Sharing out the kinetic energy in H₆⁵⁺ as a piece of the body-centred cubic lattice

Nuclei 1–6, each of charge 1, are fixed at (0,1,1), (0,3,1), (1,0,0), (1,2,0), (2,1,1) and (3,2,2), in units of 0.8/√3. An electron in ℝ³, at distances r₁, …, r₆ from them, has H = −½Δ − 1/r₁ − … − 1/r₆ in atomic units. How well do fragments of fewer than 6 nuclei bound its ground energy E from below?

Bounds are rounded outwards (lower ones down, upper ones up). Gaps, and the percentages of them closed, come from the printed bounds.

The point group is C₁, and no two sites are equivalent. The distances are
site | to 1 | to 2 | to 3 | to 4 | to 5 | to 6
1 | 0 | 0.924 | 0.8 | 0.8 | 0.924 | 1.53
2 | 0.924 | 0 | 1.53 | 0.8 | 1.31 | 1.53
3 | 0.8 | 1.53 | 0 | 0.924 | 0.8 | 1.6
4 | 0.8 | 0.8 | 0.924 | 0 | 0.8 | 1.31
5 | 0.924 | 1.31 | 0.8 | 0.8 | 0 | 0.8
6 | 1.53 | 1.53 | 1.6 | 1.31 | 0.8 | 0

If H is an average of Hamiltonians with charges on fewer sites, E is at least the average of their ground energies, since H's ground state is a trial state for each of these fragments. Single atoms do best with charge 6 each and the weights 1/6, 1/6, 1/6, 1/6, 1/6 and 1/6, which gives E ≥ −18. For more sites, a search with linear programs picks weights, and charges in steps of 0.5. Beyond pairs it skips some sets of sites, favouring the most spread out. Pairs are certified in spheroidal coordinates, larger fragments by Birman–Schwinger.

With nearest-neighbour pairs:
−½Δ − 3/r₁ − 3/r₃ (sites 0.8 apart) ≥ −9.119, weight 1/3
−½Δ − 3/r₂ − 3/r₄ (sites 0.8 apart) ≥ −9.119, weight 1/3
−½Δ − 3/r₅ − 3/r₆ (sites 0.8 apart) ≥ −9.119, weight 1/3
The charges add up: (1/3)(3) = 1 on {1}; (1/3)(3) = 1 on {2}; (1/3)(3) = 1 on {3}; (1/3)(3) = 1 on {4}; (1/3)(3) = 1 on {5}; (1/3)(3) = 1 on {6}. So E ≥ −(1/3)(9.119) − (1/3)(9.119) − (1/3)(9.119) ≥ −9.119.

With all pairs:
−½Δ − 3/r₁ − 3/r₅ (sites 0.924 apart) ≥ −8.516, weight 1/3
−½Δ − 3/r₂ − 3/r₃ (sites 1.53 apart) ≥ −6.746, weight 1/3
−½Δ − 3/r₄ − 3/r₆ (sites 1.31 apart) ≥ −7.232, weight 1/3
The charges add up: (1/3)(3) = 1 on {1}; (1/3)(3) = 1 on {2}; (1/3)(3) = 1 on {3}; (1/3)(3) = 1 on {4}; (1/3)(3) = 1 on {5}; (1/3)(3) = 1 on {6}. So E ≥ −(1/3)(8.516) − (1/3)(6.746) − (1/3)(7.232) ≥ −7.498.

With triples:
−½Δ − 2/r₁ − 1/r₂ − 2/r₅ (sites 0.924, 0.924, 1.31 apart) ≥ −5.561, weight 1/6
−½Δ − 2/r₁ − 2/r₄ − 2/r₆ (sites 0.8, 1.53, 1.31 apart) ≥ −6.403, weight 1/3
−½Δ − 2.5/r₂ − 2/r₃ − 2/r₅ (sites 1.53, 1.31, 0.8 apart) ≥ −6.887, weight 1/3
−½Δ − 2/r₃ − 2/r₄ − 2/r₆ (sites 0.924, 1.6, 1.31 apart) ≥ −6.107, weight 1/6
The charges add up: (1/6)(2) + (1/3)(2) = 1 on {1}; (1/6)(1) + (1/3)(2.5) = 1 on {2}; (1/3)(2) + (1/6)(2) = 1 on {3}; (1/3)(2) + (1/6)(2) = 1 on {4}; (1/6)(2) + (1/3)(2) = 1 on {5}; (1/3)(2) + (1/6)(2) = 1 on {6}. So E ≥ −(1/6)(5.561) − (1/3)(6.403) − (1/3)(6.887) − (1/6)(6.107) ≥ −6.375.

With quadruples:
−½Δ − 1.5/r₁ − 1.5/r₂ − 2/r₅ − 0.5/r₆ (sites 0.924, 0.924, 1.53, 1.31, 1.53, 0.8 apart) ≥ −5.718, weight 13/123
−½Δ − 1.5/r₁ − 2/r₂ − 2/r₅ − 0.5/r₆ ≥ −6.333, weight 3/41
−½Δ − 1.5/r₁ − 1/r₃ − 1.5/r₄ − 1.5/r₆ (sites 0.8, 0.8, 1.53, 0.924, 1.6, 1.31 apart) ≥ −5.441, weight 12/41
−½Δ − 1.5/r₁ − 1.5/r₃ − 2/r₄ − 2/r₆ ≥ −7.444, weight 8/41
−½Δ − 2.5/r₂ − 2/r₃ − 2/r₅ (sites 1.53, 1.31, 0.8 apart) ≥ −6.887, weight 7/41
−½Δ − 2/r₂ − 1.5/r₃ − 1.5/r₅ − 0.5/r₆ (sites 1.53, 1.31, 1.53, 0.8, 1.6, 0.8 apart) ≥ −5.192, weight 2/41
−½Δ − 1.5/r₂ − 1.5/r₄ − 2/r₅ − 0.5/r₆ (sites 0.8, 1.31, 1.53, 0.8, 1.31, 0.8 apart) ≥ −6.019, weight 14/123
The charges add up: (13/123)(1.5) + (3/41)(1.5) + (12/41)(1.5) + (8/41)(1.5) = 1 on {1}; (13/123)(1.5) + (3/41)(2) + (7/41)(2.5) + (2/41)(2) + (14/123)(1.5) = 1 on {2}; (12/41)(1) + (8/41)(1.5) + (7/41)(2) + (2/41)(1.5) = 1 on {3}; (12/41)(1.5) + (8/41)(2) + (14/123)(1.5) = 1 on {4}; (13/123)(2) + (3/41)(2) + (7/41)(2) + (2/41)(1.5) + (14/123)(2) = 1 on {5}; (13/123)(0.5) + (3/41)(0.5) + (12/41)(1.5) + (8/41)(2) + (2/41)(0.5) + (14/123)(0.5) = 1 on {6}. So E ≥ −(13/123)(5.718) − (3/41)(6.333) − (12/41)(5.441) − (8/41)(7.444) − (7/41)(6.887) − (2/41)(5.192) − (14/123)(6.019) ≥ −6.227.

All 6 nuclei together, with 8 Sturmian shells each, give −5.8907 ≤ E ≤ −5.8829 in 1.3 s. Gaps are measured from −5.8829.
fragments | site sets tried | lower | gap/(−E) | previous gap closed | added time
atoms | 6 | −18 | 206% | – | –
nearest-neighbour pairs | 6 | −9.119 | 55% | 73% | 80 ms
all pairs | 15 | −7.498 | 27% | 50% | 0.2 s
triples | 9 | −6.375 | 8.4% | 70% | 14 s
quadruples | 7 | −6.227 | 5.8% | 30% | 38 s

By weight, the chosen pairs are 1.25 apart, against 1.09 over all 15 pairs. Searching again without one pair takes −7.498 to −7.498 for {1,5}, −7.498 for {2,3} and −7.498 for {4,6}. The pair bound lets each fragment choose its own state, with these uncertified moments:
state | ⟨−½Δ⟩ | ⟨1/r⟩ at 1 | ⟨1/r⟩ at 2 | ⟨1/r⟩ at 3 | ⟨1/r⟩ at 4 | ⟨1/r⟩ at 5 | ⟨1/r⟩ at 6
{1,5}, charges 3, 3 | 4.44 | 2.16 | – | – | – | 2.16 | –
{2,3}, charges 3, 3 | 3.94 | – | 1.78 | 1.78 | – | – | –
{4,6}, charges 3, 3 | 3.95 | – | – | – | 1.86 | – | 1.86
all 6 | 1.9 | 1.46 | 1.08 | 1.28 | 1.57 | 1.52 | 0.895
On average they pay 4.11 of kinetic energy for 11.6 of attraction, where the real state pays 1.9 for 7.8.

The nuclei repel by at least 14.86, so the −9.119 from nearest-neighbour pairs, unlike the atoms' bound, puts this geometry above −0.5, the energy of hydrogen and 5 distant bare nuclei.